A two-dimensional donor with Rashba and Dresselhaus couplings, in an in-plane Zeeman field

In effective atomic units, H = ½p² + 1.25σ_xp_y − 0.75σ_yp_x − 0.25σ_x − 1/r, with Pauli matrices σ. The Rashba and Dresselhaus constants are 1 and 0.25, with x along [110]. Enclose E, the lowest level with odd parity under x → −x combined with σ_x, in the 2D continuum.

Bounds are rounded outwards (lower ones down, upper ones up). Gaps and percentages come from the printed numbers.

Without the attraction, H₀ has the lowest band ½p² − √((1.25p_y − 0.25)² + (0.75p_x)²). At its minimum the spin lies along the field, and the energy is E₀ = −1.25²/2 − 0.25 = −33/32. Below, a label (m, spin) stands for its normalized projection on the mirror sector, so that m = 0 with ↑ has the spinor (|↑⟩ − |↓⟩)/√2.

Absorbing the coupling into a matrix gauge field costs at most (0.5625 + 1.5625)/2, so the diamagnetic inequality gives E ≥ −2 − 1.0625 − 0.25 = −3.3125. Giving 0.305p² to the attraction puts its lowest level in this sector, n = 1/2, at −2/0.61. Then the band of H₀ − 0.305p² starts at −1.25²/0.78 − 0.25 = −703/312. Together, E ≥ −5.532. From above, the trial function e^(−λr) with n, m, spin = 1/2, 0, ↑ has ⟨H⟩ = 0.5λ² − 2λ + 0.25, and λ = 2 gives E ≤ −1.75.

To prove E ≥ ε, show that H − ε has no negative eigenvalue. For a share t of the kinetic energy, write H − ε = [t(p² + λ²)/2 − 1/r] + W. The bracket is diagonal in the Sturmians, which are Coulomb functions with the common exponent λ and ⟨1/r⟩ = 1. Its entries are tλn − 1, with n = radial nodes + |m| + ½, so only the first few are negative. If W ≥ 0, then W ≥ WP(PWP)⁻¹PW for any projector P (Aronszajn), and with P on a few Sturmians that leaves a finite matrix. For one function φ, with w = ⟨s, Wφ⟩ on each Sturmian s, the determinant changes sign, so that one negative eigenvalue is lifted, if ⟨φ, Wφ⟩ + Σw²/(tλn − 1) < 0. Sturmians left out of a table have w = 0.

Take t = 0.49, λ = 2.5 and ε = −3.35. Then the band of H₀ − 0.245p² starts at −1.25²/1.02 − 0.25 = −727/408. That is at least ε + tλ²/2 = −1.81875, so W ≥ 0. For the single Sturmian φ with n, m, spin = 1/2, 0, ↑,
  Wφ = [0.6375/r + 0.225 + 1.25σ_xp_y − 0.75σ_yp_x − 0.25σ_x]φ.
The table has each operator's element between s and φ at λ = 1. By scaling, w is their sum with the weights 0.225/2.5 = 0.09, 1.25, −0.75 and −0.25/2.5 = −0.1, plus 0.6375 for s = φ.
s (n, m, spin) | overlap | σ_xp_y | σ_yp_x | σ_x | w | tλn − 1 | w²/(tλn − 1)
1/2, 0, ↑ | 1/2 | 0 | 0 | −1/2 | 0.7325 | −0.3875 | −1.385
3/2, 0, ↑ | −1/2 | 0 | 0 | 1/2 | −0.09500 | 0.8375 | 0.01078
3/2, 1, ↑ | 0 | −√2/4 | −√2/4 | 0 | −0.1768 | 0.8375 | 0.03732
3/2, 1, ↓ | 0 | √2/4 | −√2/4 | 0 | 0.7071 | 0.8375 | 0.5970
The last column and ⟨φ, Wφ⟩ = 0.7325 add up to −0.0074 < 0. That lifts the bracket's only negative entry, so E ≥ −3.35.

A mixture φ = Σ c·s does better, at t = 0.38, λ = 2.5 and ε = −2.81. Then the band of H₀ − 0.19p² starts at −1.25²/1.24 − 0.25 = −749/496. That covers ε + tλ²/2 = −1.6225. With ⟨X⟩ for ⟨s, Xφ⟩ at λ = 2.5,
  w = ⟨s, Wφ⟩ = 1.55·n·c − 0.315⟨1⟩ + 1.25⟨σ_xp_y⟩ − 0.75⟨σ_yp_x⟩ − 0.25⟨σ_x⟩.
s (n, m, spin) | c | ⟨1⟩ | ⟨σ_xp_y⟩ | ⟨σ_yp_x⟩ | ⟨σ_x⟩ | w | tλn − 1 | w²/(tλn − 1)
1/2, 0, ↑ | 20 | 4.0000 | −2.4749 | 1.7678 | −4.0000 | 10.821 | −0.525 | −223.04
3/2, 0, ↑ | 0 | −3.6000 | 0 | 0 | 3.6000 | 0.23400 | 0.425 | 0.129
3/2, 1, ↑ | 1 | 0.600000 | −7.42462 | −7.42462 | −3.60000 | −0.67631 | 0.425 | 1.08
3/2, 1, ↓ | −6 | −3.6000 | 7.4246 | −7.4246 | 0.60000 | 1.8832 | 0.425 | 8.3446
5/2, 0, ↑ | −1 | −1.00000 | 2.47487 | −1.76777 | 1.00000 | 0.60942 | 1.375 | 0.270
5/2, 1, ↑ | 0 | −0.346410 | 0 | 0 | 2.07846 | −0.41050 | 1.375 | 0.123
5/2, 1, ↓ | 0 | 2.07846 | 0 | 0 | −0.346410 | −0.56811 | 1.375 | 0.235
5/2, 2, ↑ | 0 | 0 | −5.1962 | −5.1962 | 0 | −2.5981 | 1.375 | 4.9092
5/2, 2, ↓ | 0 | 0 | 0.86603 | −0.86603 | 0 | 1.7321 | 1.375 | 2.1819
7/2, 0, ↑ | 0 | 0.60000 | 0 | 0 | −0.60000 | −0.039000 | 2.325 | 6.54e-4
7/2, 1, ↑ | 0 | 0 | 0.86603 | 0.86603 | 0 | 0.43302 | 2.325 | 0.0806
7/2, 1, ↓ | 0 | 0 | −0.86603 | 0.86603 | 0 | −1.7321 | 2.325 | 1.29
Here Σ cw = 203.8 and the last column sums to −204.4. Their total is negative, so E ≥ −2.81.

Now P takes all Sturmians with n ≤ N. The upper bound is Rayleigh–Ritz's in the same shells, with its own λ, and both are checked in interval arithmetic.
N | functions | λ | t | lower | upper | gap/binding | seconds, given λ
1/2 | 1 | 2.5 | 0.49 | −3.34 | −1.75 | 0.93 | 0.009
3/2 | 4 | 2.4 | 0.42 | −2.813 | −2.675 | 0.081 | 0.009
5/2 | 9 | 2.4 | 0.4 | −2.7468 | −2.7307 | 0.0094 | 0.009
9/2 | 25 | 2.4 | 0.4 | −2.738863 | −2.738747 | 6.8e-5 | 0.01
13/2 | 49 | 2.4 | 0.4 | −2.73880941 | −2.73880864 | 4.5e-7 | 0.01
The binding energy obeys 1.70755864 ≤ E₀ − E ≤ 1.70755941, and relative gaps use its lower end. The earlier lower bounds fall short of the best upper one by 34% (diamagnetic inequality), 164% (shared kinetic energy), 36% (one-function projection) and 4.2% (mixture).

Perturbation theory from −2 adds 0.25 at first order, and −1.0625 (|m| = 1) at second order. Its total, −2.8125, is below the best lower bound by 4.3% of the binding energy.

Keeping only the lowest angular momenta, at N = 9/2 and the same λ, with t searched afresh:
max abs(m) | its weight in ψ at N = 13/2 (uncertified) | lower | upper
0 | 0.7751 | −3.34 | −1.74
1 | 0.2173 | −2.772 | −2.713
2 | 0.0066 | −2.7418 | −2.7352
3 | 9.3e-4 | −2.73895 | −2.73867

The best Ritz function's moments (uncertified), with the first trial's in brackets, are ⟨1/r⟩ ≈ 4.10 (4.00), ⟨r⟩ ≈ 0.482 (0.500), ⟨σ_xp_y⟩ ≈ −1.11 (0), ⟨σ_yp_x⟩ ≈ 0.573 (0) and ⟨σ_x⟩ ≈ −0.878 (−1.00).

Varying the Zeeman field:
Zeeman field | E₀ | binding at least | at most
0 | −0.78125 | 2.1817 | 2.1819
0.125 | −0.90625 | 1.9435 | 1.9437
0.25 | −33/32 | 1.7075 | 1.7076
0.5 | −41/32 | 1.2452 | 1.2453
1 | −57/32 | 0.4586 | 0.4588

The sector's lowest level of H + gσ_x is concave in g, and its slope is the mean ⟨σ_x⟩. So the chords between lower bounds at ±g and E ≤ −2.73880864 enclose that mean.
g | lower at g | lower at −g | mean ≥ | ≤
0.07 | −2.80071439 | −2.67779666 | −0.885 | −0.871
0.007 | −2.74496239 | −2.73266531 | −0.8792 | −0.8776
0.0008 | −2.73951216 | −2.73810677 | −0.8794 | −0.8773